A one-dimensional cluster A₂BC with contact forces

The real line holds two bosons A of mass 1, one particle B of mass 2 and one particle C of mass 1. H = Σpᵢ²/2mᵢ + Σgᵢⱼδ(xᵢ − xⱼ) over six pairs (ħ = 1), where g(AA) = 0, g(AB) = −3, g(AC) = 0 and g(BC) = −2. Is A₂BC stable, and where is the bottom E of its spectrum?

Decimal bounds, including those on the margin of stability, are rounded outwards (lower ones down, upper ones up). Percentages come from the printed bounds.

A pair of reduced mass μ has the cusp exp(−κ|x|), with κ = −μg: κ(AA) = 0 × 1/2 = 0, κ(AB) = 3 × 2/3 = 2, κ(AC) = 0 × 1/2 = 0 and κ(BC) = 2 × 2/3 = 4/3. So AB is bound at −½ × 2 × 3 = −3 and BC is bound at −½ × 4/3 × 2 = −4/3.

Hall–Post: the internal kinetic energy is the sum of the pairs' relative ones with weights (mᵢ + mⱼ)/5, and each weight divides that pair's energy. That gives E ≥ −2 × 3/(3/5) − (4/3)/(3/5) = −110/9 ≥ −12.2223.

Barta: E is at least the least Hψ/ψ of any positive ψ. The product ψ of the six cusps cancels every δ, and decays in each gap at the rate a = Σκ of the pairs spanning it. With vᵢ = −∂ᵢ ln ψ/mᵢ, the six orderings up to reflection have
ordering | a | v | Hψ/ψ = −Σ½mv² | probability
AABC | 2, 4, 4/3 | −2, −2, 4/3, 4/3 | −2 − 2 − 16/9 − 8/9 = −20/3 | 1/4
AACB | 2, 4, 16/3 | −2, −2, −4/3, 8/3 | −2 − 2 − 8/9 − 64/9 = −12 | 1/16
ABAC | 2, 10/3, 4/3 | −2, −2/3, 2, 4/3 | −2 − 4/9 − 2 − 8/9 = −16/3 | 3/10
ABCA | 2, 10/3, 2 | −2, −2/3, 4/3, 2 | −2 − 4/9 − 8/9 − 2 = −16/3 | 1/5
ACAB | 2, 10/3, 16/3 | −2, −4/3, −2, 8/3 | −2 − 8/9 − 2 − 64/9 = −12 | 3/40
BAAC | 16/3, 10/3, 4/3 | −8/3, 2, 2, 4/3 | −64/9 − 2 − 2 − 8/9 = −12 | 9/80
The least value, in AACB, ACAB and BAAC, proves E ≥ −12. The probabilities go as 1/Πa, and averaging gives E ≤ −22/3 ≤ −7.3333.

The v need not be a gradient. Squaring ∂ᵢ + mᵢvᵢ proves E ≥ −max Σ½mv² whenever the separation speeds of two neighbours, before and after their exchange, add up to at least −2g: 0 for AA, 6 for AB, 0 for AC and 4 for BC. The optimum rounds to this, with v reversed and negated in mirror images.
ordering | v | Σ½mv²
AABC | −2.12, −2.12, 1.18, 1.9 | 7.6918
AACB | −1.57, −1.57, −1.14, 2.14 | 7.6943
ABAC | −2.77, −0.49, 2.21, 1.53 | 7.68905
ABCA | −2.78, −0.47, 1.53, 2.21 | 7.6976
ACAB | −1.59, −1.12, −1.55, 2.14 | 7.6721
BAAC | −2.14, 1.58, 1.58, 1.11 | 7.69205
In ABAC, for instance, AB has 2.28 + 3.72 = 6 with BAAC, BA has 2.7 + 3.3 = 6 with AABC and AC has −0.68 + 0.68 = 0 with ABCA. Hence E ≥ −7.6976.

For an upper bound, let the rate in a gap depend freely on the two groups that it separates: a = 2.3 for A–ABC, 4.8 for B–A₂C, 1.5 for C–A₂B, 4.1 for A₂–BC and 3.5 for AB–AC.
ordering | probability | v | Σ½mv² | contacts Σga
AABC | 0.2395 | −2.3, −1.8, 1.3, 1.5 | 7.080 | −12.3 − 3 = −15.3
AACB | 0.0748 | −2.3, −1.8, −0.7, 2.4 | 10.27 | −9.6
ABAC | 0.2806 | −2.3, −0.6, 2, 1.5 | 6.130 | −6.9 − 10.5 = −17.4
ABCA | 0.1830 | −2.3, −0.6, 1.2, 2.3 | 6.370 | −6.9 − 7 = −13.9
ACAB | 0.0877 | −2.3, −1.2, −1.3, 2.4 | 9.970 | −14.4
BAAC | 0.1344 | −2.4, 1.3, 2, 1.5 | 9.730 | −14.4
The unrounded entries give E ≤ −7.4745, and sums of 3, 8 and 24 such functions, with identical particles told apart and then symmetrized, give −7.5036, −7.5377 and −7.5512 (1.4 s).

Against E ≤ −7.5512, relative gaps are 62% for Hall–Post, 59% for Barta and 1.8% for the unrounded v, whose bound is −7.6902 (70 ms). Uncertified, the optimum's multipliers (and the trial state) give probability 0.246 (0.268) to ABAC, 0.217 (0.228) to AABC and 0.171 (0.182) to ABCA, the trial state's three likeliest orderings, while ⟨δ⟩ is 1.04 (1.12) for AA, 2.08 (2.05) for AB, 0.86 (0.91) for AC and 1.46 (1.41) for BC.

The same bound on the fragments gives thresholds of at least −6.1767 for C + A₂B, at least −4.4430 for A + ABC, −3 for AB + AC, −4/3 for A₂ + BC and 0 for B + A₂C. So A₂BC is stable, by at least 1.3745, or about 18% of |E|.